Cutting a C₁₈H₁₄ hydrocarbon with three hexagons into fragments: lower bounds in the Hubbard model

The molecule is C₁₈H₁₄, with the SMILES C=Cc1ccc(C=C)c2c1ccc1ccccc12. Its 18 carbons, numbered in that order, have one π orbital each, and the 20 bonds are 1–2–…–8, 9–10–…–18, 3–10, 6–9, 9–18 and 13–18. The Hamiltonian is H = −Σ tᵢⱼhᵢⱼ + U Σ nᵢ↑nᵢ↓, where hᵢⱼ = Σσ (c†ᵢσ cⱼσ + h.c.) hops along a bond. The hopping tᵢⱼ is 1.1 on 1–2 and 7–8, 0.9 on 2–3 and 6–7, and 1 on the other bonds, with U = 6.

We bound E₀, the lowest energy of this finite lattice model with 18 π electrons, using interacting pieces of at most six atoms.

Bounds are rounded outwards (lower ones down, upper ones up). Gaps and percentages come from the printed numbers.

From above, the best determinant found, which breaks spin symmetry with |n↑ − n↓| up to 0.93, gives −6.443 and a matrix-product state of bond dimension 200 gives E₀ ≤ −8.384, with a hopping energy of −15.5. For a lower bound, put xᵢ = nᵢ − 1 and qᵢ = xᵢ²/2. Since Σxᵢ = 0, the on-site terms equal 6Σqᵢ. If H is cut into pieces, E₀ is at least the sum of their lowest eigenvalues, each taken over all electron numbers N and spins S (Anderson's bound).

Start with the stars (an atom and its neighbours). A piece that lies inside a larger one is dropped. Each term is shared equally among those of the 16 pieces that contain it. Like pieces share a row.

piece | how many | N, S | energy ≥
−1.1h₁₂ − 0.45h₂₃ + 6q₁ + 3q₂ + 1.5q₃ | 2 | 3, 1/2 | −0.9907
−0.45h₂₃ − 0.5(h₃₄ + h₃,₁₀) + 3q₂ + 1.5(q₃ + q₁₀) + 2q₄ | 2 | 4, 1 | −0.8309
−(1/2)(h₃₄ + h₄₅) + (3/2)q₃ + 2(q₄ + q₅) | 6 | 3, 1/2 | −0.6500
−(1/2)(h₃,₁₀ + h₉,₁₀ + h₁₀,₁₁) + (3/2)(q₃ + q₉ + q₁₀) + 2q₁₁ | 2 | 4, 1 | −0.9391
−(1/2)(h₆₉ + h₉,₁₀ + h₉,₁₈) + (3/2)(q₆ + q₉ + q₁₀ + q₁₈) | 1 | 4, 1 | −0.9691
−(1/2)(h₁₂,₁₃ + h₁₃,₁₄ + h₁₃,₁₈) + 2(q₁₂ + q₁₄) + (3/2)(q₁₃ + q₁₈) | 1 | 4, 1 | −0.9086
−(1/2)(h₁₄,₁₅ + h₁₅,₁₆) + 2(q₁₄ + q₁₅ + q₁₆) | 2 | 3, 1/2 | −0.6181

So E₀ ≥ −2×0.9907 − 2×0.8309 − 6×0.6500 − 2×0.9391 − 0.9691 − 0.9086 − 2×0.6181 = −12.5353. The pieces' ground states disagree: ⟨h₁₀,₁₁⟩ is 0.88 in {3, 9, 10, 11} but 1.17 in {10, 11, 12} (the trial state has 0.65), and ⟨q₃⟩ is 0.020 in {1, 2, 3} but 0.132 in {2, 3, 4, 10} (the trial state has 0.073). Moving a little of a term to the piece where it contributes the higher energy raises the sum.

The next table tunes the shares, then adds a free-electron piece that spans the whole graph (its minimum is −Σ|one-electron levels|), and then lets overlapping pieces trade terms Sᵢ·Sⱼ, xᵢxⱼ and longer hops that cancel in the sum. A linking piece is a bond that those rings miss, with its neighbours if that makes at most six.

pieces | how many | atoms in each | equal | tuned | free piece | trades | gap/hopping energy | seconds
bonds | 20 | 2 | −21.51 | −21.26 | −17.81 | −17.81 | 61% | 4.3
stars | 16 | 3–4 | −12.54 | −10.33 | −10.33 | −10.27 | 12% | 6.8
connected triples | 28 | 3 | −14.02 | −11.91 | −11.91 | −11.86 | 22% | 14
hexagons with linking pieces | 5 | 5–6 | −10.88 | −10.35 | −10.35 | −10.29 | 12% | 11
connected sets of four | 47 | 4 | −13.73 | −10.04 | −10.04 | −9.77 | 8.9% | 84
bonds with all their neighbours | 18 | 4–6 | −12.23 | −9.64 | −9.64 | −9.39 | 6.5% | 87

For the bonds with all their neighbours, the three steps remove 67%, 0% and 7% of the equal shares' gap. The connected sets of four end above the hexagons with linking pieces, although the latter have up to six atoms.

Here is a whole certificate on the stars, with the shares from the column “tuned” rounded. A piece's slack is its mean in the trial state less its bound.

piece | copies | N, S | energy ≥ | slack
−1.1h₁₂ − 0.6h₂₃ + 6(q₁ + q₂) − 0.1q₃ | 1 | 3, 1/2 | −0.897 | 0.028
−0.3h₂₃ − 0.6h₃₄ − 0.5h₃,₁₀ + 5.8q₃ + 0.9q₄ | 1 | tie, 3 to 5 electrons | −0.666 | 0.160
−0.4h₃₄ − 0.5h₄₅ − 0.1q₃ + 4.2q₄ + 0.9q₅ | 1 | 3, 1/2 | −0.515 | 0.105
−0.5(h₃,₁₀ + h₉,₁₀) − 0.6h₁₀,₁₁ + 0.4q₃ + 5.9q₁₀ + 0.8q₁₁ | 1 | 4, 1 | −0.776 | 0.204
−0.5h₄₅ − 0.4h₅₆ + 0.9q₄ + 4.3q₅ − 0.1q₆ | 1 | 3, 1/2 | −0.507 | 0.104
−0.6h₅₆ − 0.3h₆₇ − 0.5h₆₉ + 0.8q₅ + 5.6q₆ + 0.1q₉ | 1 | 4, 1 | −0.682 | 0.161
−0.6h₆₇ − 1.1h₇₈ − 0.1q₆ + 6(q₇ + q₈) | 1 | 3, 1/2 | −0.897 | 0.028
−0.5(h₆₉ + h₉,₁₀ + h₉,₁₈) + 0.6q₆ + 5.7q₉ + 0.2q₁₀ + 0.1q₁₈ | 1 | 4, 1 | −0.731 | 0.207
−0.5(h₉,₁₈ + h₁₃,₁₈) − 0.7h₁₇,₁₈ + 0.2q₉ − 0.1q₁₃ + 1.2q₁₇ + 6.1q₁₈ | 1 | 3, 1/2 or 5, 1/2 | −0.848 | 0.216
−0.4h₁₀,₁₁ − 0.5h₁₁,₁₂ − 0.1q₁₀ + 4.3q₁₁ + q₁₂ | 1 | 3, 1/2 | −0.499 | 0.091
−0.5h₁₁,₁₂ − 0.4h₁₂,₁₃ + 0.9q₁₁ + 4.3q₁₂ − 0.1q₁₃ | 1 | 3, 1/2 | −0.507 | 0.093
−0.6h₁₂,₁₃ − 0.7h₁₃,₁₄ − 0.5h₁₃,₁₈ + 0.7q₁₂ + 6.3q₁₃ + 1.1q₁₄ − 0.1q₁₈ | 1 | 4, 1 | −0.879 | 0.212
−0.3h₁₃,₁₄ − 0.4h₁₄,₁₅ − 0.1q₁₃ + 3.6q₁₄ + 0.7q₁₅ | 1 | 2, 0 or 4, 0 | −0.392 | 0.087
−0.6h₁₄,₁₅ − 0.5h₁₅,₁₆ + 1.3q₁₄ + 5.4q₁₅ − 0.1q₁₆ | 1 | 3, 1/2 | −0.591 | 0.103
−0.5h₁₅,₁₆ − 0.6h₁₆,₁₇ − 0.1q₁₅ + 5.4q₁₆ + 1.2q₁₇ | 1 | 3, 1/2 | −0.598 | 0.105
−0.4h₁₆,₁₇ − 0.3h₁₇,₁₈ + 0.7q₁₆ + 3.6q₁₇ − 0.1q₁₈ | 1 | 2, 0 or 4, 0 | −0.392 | 0.087

So E₀ ≥ −0.897 − 0.666 − 0.515 − 0.776 − 0.507 − 0.682 − 0.897 − 0.731 − 0.848 − 0.499 − 0.507 − 0.879 − 0.392 − 0.591 − 0.598 − 0.392 = −10.377. The slacks add up to 1.991, which is this certificate's gap up to rounding, and 11% of that lies in the piece on {9, 13, 17, 18}. The best entry in the table of all the cuts gives −9.39 ≤ E₀ ≤ −8.384.